Klein–Gordon levels of a spinless particle in the soft-core Coulomb potential, from both sides

In the continuum in three dimensions (ħ = c = 1, unit mass), (E − V)²ψ = (1 − ∇²)ψ with V = −1.2/√(r² + 25). Bound the lowest positive E for ℓ = 0, ℓ = 1 and ℓ = 2. Errors are relative to the binding energy 1 − E.

Bounds are rounded outwards (lower ones down, upper ones up). Errors come from the printed numbers.

In each sector, and for any φ(r), completing a square gives 1 − ∇² ≥ M = 1 + φ′ + (2ℓ + 2)φ/r − φ². A solution needs (E − V)² ≥ M somewhere, and V ≤ 0, so E ≥ inf L with L = V + √M. From above, a trial energy E < 1 is at or above the level once ⟨(E − V)²⟩ ≥ 1 + ⟨p²⟩ in some state, so any reduced radial function u gives E ≤ ⟨V⟩ + √(1 + ⟨p²⟩ − ⟨V²⟩ + ⟨V⟩²). From a simple start, and with coefficients from convex optimization, each step adds the term that does best and can be rounded and proved in interval arithmetic, with near ties going to the shorter formula. A few of the others, picked by rank, are compared with it, using unrounded and uncertified optima. The tables give L at a few radii, the lower bound's error, and the time to round and prove it. Errors are measured from the middle of a validated node count's interval.

Take ℓ = 0.
1. With φ = 0.3, M = 0.6/r + 0.91 and L ≥ 0.842, tightest at r ≈ 4.0.
2. Adding e^(−0.2r) removes 96% of the error. That gain would be 99% as large with r/(100 + r²) and 38% with r/√(400 + r²). With φ = 0.445 − 0.445e^(−0.2r), M = 0.89/r + 0.801975 − 0.89e^(−0.2r)/r + 0.48505e^(−0.2r) − 0.198025e^(−0.4r) and L ≥ 0.86255, tightest at r ≈ 3.9 and 12.
3. Adding r/(100 + r²) removes 44% of the error. That gain would be 63% as large with e^(−2r) and 8.2% with e^(−0.5r). With φ = 0.26 − 0.26e^(−0.2r) + 2.84r/(100 + r²), M = 0.52/r + 0.9324 − 0.52e^(−0.2r)/r + 0.1872e^(−0.2r) − 0.0676e^(−0.4r) + 8.52/(100 + r²) − 1.4768r/(100 + r²) + 1.4768r e^(−0.2r)/(100 + r²) − 13.7456r²/(100 + r²)² and L ≥ 0.86297, tightest at r ≈ 3.2 and 6.6.
4. Adding e^(−2r) removes 49% of the error. That gain would be 92% as large with r/√(0.25 + r²) and 33% with r/(20 + r). With φ = 0.35 − 0.36e^(−0.2r) + 1.517r/(100 + r²) + 0.012e^(−2r), φ′ + 2φ/r = 0.7/r + 0.072(r − 10)e^(−0.2r)/r + 1.517(300 + r²)/(100 + r²)² + 0.024(1/r − 1)e^(−2r) and L ≥ 0.86323, tightest at r ≈ 3.0 and 8.1.
A node count gives 0.8635043 < E < 0.8635044.
step | L(1) | L(2.6) | L(4.7) | L(7.4) | L(10) | error | time
1 | 0.993 | 0.855 | 0.844 | 0.861 | 0.878 | 16% | 20 ms
2 | 0.87267 | 0.86371 | 0.86273 | 0.86314 | 0.86269 | 0.70% | 80 ms
3 | 0.86692 | 0.86316 | 0.86311 | 0.86307 | 0.86522 | 0.39% | 0.1 s
4 | 0.86423 | 0.86328 | 0.86354 | 0.86328 | 0.86372 | 0.20% | 0.2 s
u = r e^(−0.27r) has ⟨p²⟩ = 0.0729, ⟨V⟩ ≈ −0.16753 and ⟨V²⟩ ≈ 0.02983, so the root is about 1.03496 and E ≤ 0.8675 (2.9%). u = r e^(−0.516√(r² + 64)) has ⟨p²⟩ ≈ 0.0744605, ⟨V⟩ ≈ −0.1724323 and ⟨V²⟩ ≈ 0.0309169, so the root is about 1.0359906 and E ≤ 0.863559 (0.040%). The Schrödinger level, near 0.86475 with its rest mass, is too high by about 0.91%.

Take ℓ = 1. As V ≥ −1.2/r, N = ½ + √(2.25 − 1.44) ≈ 1.40000 gives E ≥ N/√(N² + 1.44) ≥ 0.759 (165%).
1. With φ = 0.3, M = 1.2/r + 0.91 and L ≥ 0.8998, tightest at r ≈ 6.2.
2. Adding e^(−0.2r) removes 95% of the error. That gain would be 92% as large with r/(4 + r²). With φ = 0.379 − 0.36e^(−0.2r), M = 1.516/r + 0.856359 − 1.44e^(−0.2r)/r + 0.34488e^(−0.2r) − 0.1296e^(−0.4r) and L ≥ 0.90865, tightest at r ≈ 5.0 and 13.
3. Adding r e^(−r) removes 59% of the error. That gain would be 96% as large with r/√(25 + r²). With φ = 0.377 − 0.355e^(−0.2r) − 0.06r e^(−r), M = 1.508/r + 0.857871 − 1.42e^(−0.2r)/r + 0.33867e^(−0.2r) − 0.126025e^(−0.4r) − 0.3e^(−r) + 0.10524r e^(−r) − 0.0426r e^(−1.2r) − 0.0036r²e^(−2r) and L ≥ 0.90893, tightest at r ≈ 5.4 and 12.
A node count gives 0.90912545 < E < 0.90912546.
step | L(2) | L(4.9) | L(7.6) | L(11) | L(20) | error | time
1 | 1.0060 | 0.9033 | 0.9015 | 0.9102 | 0.9267 | 10% | 10 ms
2 | 0.91939 | 0.90870 | 0.90906 | 0.90880 | 0.90984 | 0.52% | 70 ms
3 | 0.91128 | 0.90898 | 0.90909 | 0.90898 | 0.91036 | 0.22% | 0.1 s
u = r² e^(−0.29r) has ⟨p²⟩ = 0.0841, ⟨V⟩ ≈ −0.12992 and ⟨V²⟩ ≈ 0.01835, so the root is about 1.04049 and E ≤ 0.9106 (1.6%). u = r² e^(−0.382√(r² + 36)) has ⟨p²⟩ ≈ 0.08736837, ⟨V⟩ ≈ −0.13308619 and ⟨V²⟩ ≈ 0.01886984, so the root is about 1.04221421 and E ≤ 0.9091281 (0.0029%).

Take ℓ = 2. As V ≥ −1.2/r, N = ½ + √(6.25 − 1.44) ≈ 2.69317 gives E ≥ N/√(N² + 1.44) ≥ 0.9134 (45%).
1. With φ = 0.3, M = 1.8/r + 0.91 and L ≥ 0.9366, tightest at r ≈ 10.
2. Adding e^(−0.2r) removes 95% of the error. That gain would be 89% as large with r e^(−0.05r). With φ = 0.317 − 0.271e^(−0.2r), M = 1.902/r + 0.899511 − 1.626e^(−0.2r)/r + 0.226014e^(−0.2r) − 0.073441e^(−0.4r) and L ≥ 0.93995, tightest at r ≈ 7.2 and 14.
3. Adding r/√(25 + r²) removes 35% of the error. That gain would be 67% as large with r/(4 + r²). With φ = 0.2 − 0.198e^(−0.2r) + 0.1187r/√(25 + r²), φ′ + 6φ/r = 1.2/r + 0.0396(r − 30)e^(−0.2r)/r + 0.1187(175 + 6r²)/(25 + r²)^(3/2) and L ≥ 0.94001, tightest at r ≈ 6.1 and 13.
A node count gives 0.940123687 < E < 0.940123688.
step | L(4) | L(7.7) | L(11) | L(16) | L(20) | error | time
1 | 0.9788 | 0.9388 | 0.9369 | 0.9396 | 0.9418 | 5.9% | 20 ms
2 | 0.94356 | 0.93996 | 0.94001 | 0.94001 | 0.94041 | 0.29% | 70 ms
3 | 0.94068 | 0.94007 | 0.94005 | 0.94012 | 0.94053 | 0.19% | 0.1 s
u = r³ e^(−0.28r) has ⟨p²⟩ = 49/625 = 0.0784, ⟨V⟩ ≈ −0.097474 and ⟨V²⟩ ≈ 0.010450, so the root is about 1.038003 and E ≤ 0.94053 (0.68%). u = r³ e^(−0.327√(r² + 36)) has ⟨p²⟩ ≈ 0.081171028, ⟨V⟩ ≈ −0.099280811 and ⟨V²⟩ ≈ 0.010664744, so the root is about 1.039405101 and E ≤ 0.94012429 (0.0010%).

Without the node counts, the best bounds above put the steps from one of these levels to the next between 0.04537 and 0.04590, and between 0.03088 and 0.03120.